Casimir bounds for spins 1/2 on an 8-site fragment of the face-centred cubic lattice

All 8 sites have spin s = 1/2. H = Σ J Sᵢ·Sⱼ over 13 bonds:
J = 1 on 1–4, 2–3, 2–5, 2–6, 3–4, 3–5, 3–6, 3–7, 4–6, 4–7, 5–6, 5–8, 6–7
Bound E₀, the lowest of its 256 energies, by splitting H into solvable pieces.

Bounds are rounded outwards (lower ones down, upper ones up). Gaps, the slack and its shares come from the printed numbers.

If H is a sum of pieces, E₀ is at least the sum of their lowest eigenvalues. S(A) sums the spins on the sites A, so S(A)² = Σ s(s+1) + 2Σ Sᵢ·Sⱼ. Two such spins of sizes a and b, coupled to c (written a ⊗ b → c), have S(A)·S(B) = [c(c+1) − a(a+1) − b(b+1)]/2. Images are under the 4 symmetries generated by (1 8)(2 7)(4 5) and (3 6).

Minimizing each bond, E₀ ≥ −13×(1/2)×(1/2 + 1) = −9.75. That would need S₃·S(2,4,5,6,7) = −5×0.75 = −3.75, below its minimum −1.75.

A star is a site with some of its neighbours. A linear program shares the couplings among stars:
  S₄·S(1,3,6,7) ≥ −(1/2)×(2 + 1) = −1.5; likewise S₅·S(2,3,6,8)
  0.5 S₃·S(2,6,7) ≥ −0.5×(1/2)×(3/2 + 1) = −0.625; likewise S₆·S(2,3,7)
  0.5 S₃·S(2,7) ≥ −0.5×(1/2)×(1 + 1) = −0.5; likewise S₆·S(2,7)
Pairs in several pieces get their full J: 2×0.5 = 1 on 2–3, 3–6 (and pairs equivalent by symmetry). So E₀ ≥ −2×1.5 − 2×0.625 − 2×0.5 = −5.25. No weights do better: ⟨Sᵢ·Sⱼ⟩ = −0.75 on 1–4, 5–8; −0.5 on 2–3, 2–6, 3–7, 6–7; −0.25 on 2–5, 3–4, 3–5, 3–6, 4–6, 4–7, 5–6 obeys all such inequalities at this energy. But it makes S(2,3,6)² = 2.25 + 2×(−2×0.5 − 0.25) = −0.25, below its minimum 0.75.

Adding triangles and tetrahedra:
  0.25 S(2,3,5)² ≥ 0.25×(1/2)×(3/2) = 0.1875; likewise S(2,5,6)², S(3,4,7)² and S(4,6,7)²
  0.25 S(2,3,6)² ≥ 0.25×(1/2)×(3/2) = 0.1875; likewise S(3,6,7)²
  0.5 S₄·S(1,3) ≥ −0.5×(1/2)×(1 + 1) = −0.5; likewise S₄·S(1,6), S₅·S(3,8) and S₅·S(6,8)
Pairs in several pieces get their full J: 2×0.5 = 1 on 1–4, 2–3, 2–5, 3–4, 3–6 (and pairs equivalent by symmetry). Subtract the squares' s(s+1) terms, 4.5×0.75 = 3.375. So E₀ ≥ 4×0.1875 + 2×0.1875 − 4×0.5 − 3.375 = −4.25. Bicliques such as S(3,6)·S(2,4,5,7) gain nothing.

S(A)², S(B)² and S(A)·S(B) commute, so mixed pieces are solvable too, bonded or not:
  (1/3) S(3,6)·S(2,4,5,7) + (1/2) S(3,6)² is least at 1 ⊗ 2 → 1: (1/3)×(−3) + (1/2)×2 = 0
  (2/3) S(2,5)·S(3,6,8) + (5/6) S(2,5)² is least at 1 ⊗ 3/2 → 1/2: (2/3)×(−5/2) + (5/6)×2 = 0 [2 images]
  −(2/3) S₂·S(5,8) + (1/6) S(5,8)² is least at 1/2 ⊗ 1 → 3/2: −(2/3)×(1/2) + (1/6)×2 = 0 [2 images]
Pairs in several pieces get their full J: 2/3 + 1/3 = 1 on 1–4, 2–3, 3–4; 2/3 − 2/3 = 0 on 1–7; 5/3 − 2/3 = 1 on 2–5 (and pairs equivalent by symmetry). Subtract the squares' s(s+1) terms, 5×(3/4) = 15/4. So E₀ ≥ −15/4.

Any state's mean energy bounds E₀ from above. A collinear state with 2, 4, 5, 7 down frustrates 2–5, 3–6, 4–7 and gives −10×0.25 + 3×0.25 = −1.75. In a coupled state Sᵢ acts as gᵢS(A) (projection theorem), with g = 1 at first. Joining A to B adds the energy K times the product S(A)·S(B), where K = Σ J gᵢgⱼ over the bonds between them:
  Align S(2,7) to 1: g = 1/2.
  Align S(3,6) to 1: g = 1/2, inner bonds 1×0.25 = 0.25.
  S₁ with S₄, 1/2 ⊗ 1/2 → 0: product (0 − 0.75 − 0.75)/2 = −0.75, K = 1, energy −0.75.
  S₅ with S₈, 1/2 ⊗ 1/2 → 0: product (0 − 0.75 − 0.75)/2 = −0.75, K = 1, energy −0.75.
  S(2,7) with S(3,6), 1 ⊗ 1 → 0: product (0 − 2 − 2)/2 = −2, K = 4×1×(1/2)×(1/2) = 1, energy −2.
So E₀ ≤ 0.25 − 2×0.75 − 2 = −3.25, with S = 0.

method | certified E₀ | relative gap to −3.4701
13 bonds | ≥ −9.7500 | 181%
+ 82 stars | ≥ −5.2500 | 51%
+ 10 triangles and tetrahedra | ≥ −4.2500 | 22%
+ 15 bicliques | ≥ −4.2500 | 22%
5 pieces as above | ≥ −3.7500 | 8.1%
SDP, ⟨O†O⟩ ≥ 0 for O linear in the spins (13 moments, <0.1 s) | ≥ −5.2501 | 51%
SDP, O quadratic (88 moments, <0.1 s) | ≥ −3.4722 | 0.061%
collinear | ≤ −1.7500 | 50%
coupled | ≤ −3.2500 | 6.3%
diagonalization (blocks ≤ 28, <0.1 s) | −3.4702 to −3.4701 | 0

Uncertified ⟨Sᵢ·Sⱼ⟩, averaged over images, in the ground state (coupled state in brackets): −0.684 (−0.750) on 1–4, −0.462 (−0.500) on 2–3, 0.102 (0.000) on 2–5, −0.177 (0.000) on 3–4, 0.250 (0.250) on 3–6. The last split's slack, −3.4701 + 3.75 = 0.2799, divides among its pieces by how far their means in that state (from unrounded correlations) exceed their minima:
piece | mean | minimum | share with images
(1/3) S(3,6)·S(2,4,5,7) + 0.5 S(3,6)² | 0.148 | 0 | 53%
(2/3) S(2,5)·S(3,6,8) + (5/6) S(2,5)² | 0.049 | 0 | 35%
−(2/3) S₂·S(5,8) + (1/6) S(5,8)² | 0.0166 | 0 | 12%

Diagonalization finds S = 0 for the ground state. It puts other total spins, led by 1, above −3.0454, so at least 0.4247 higher.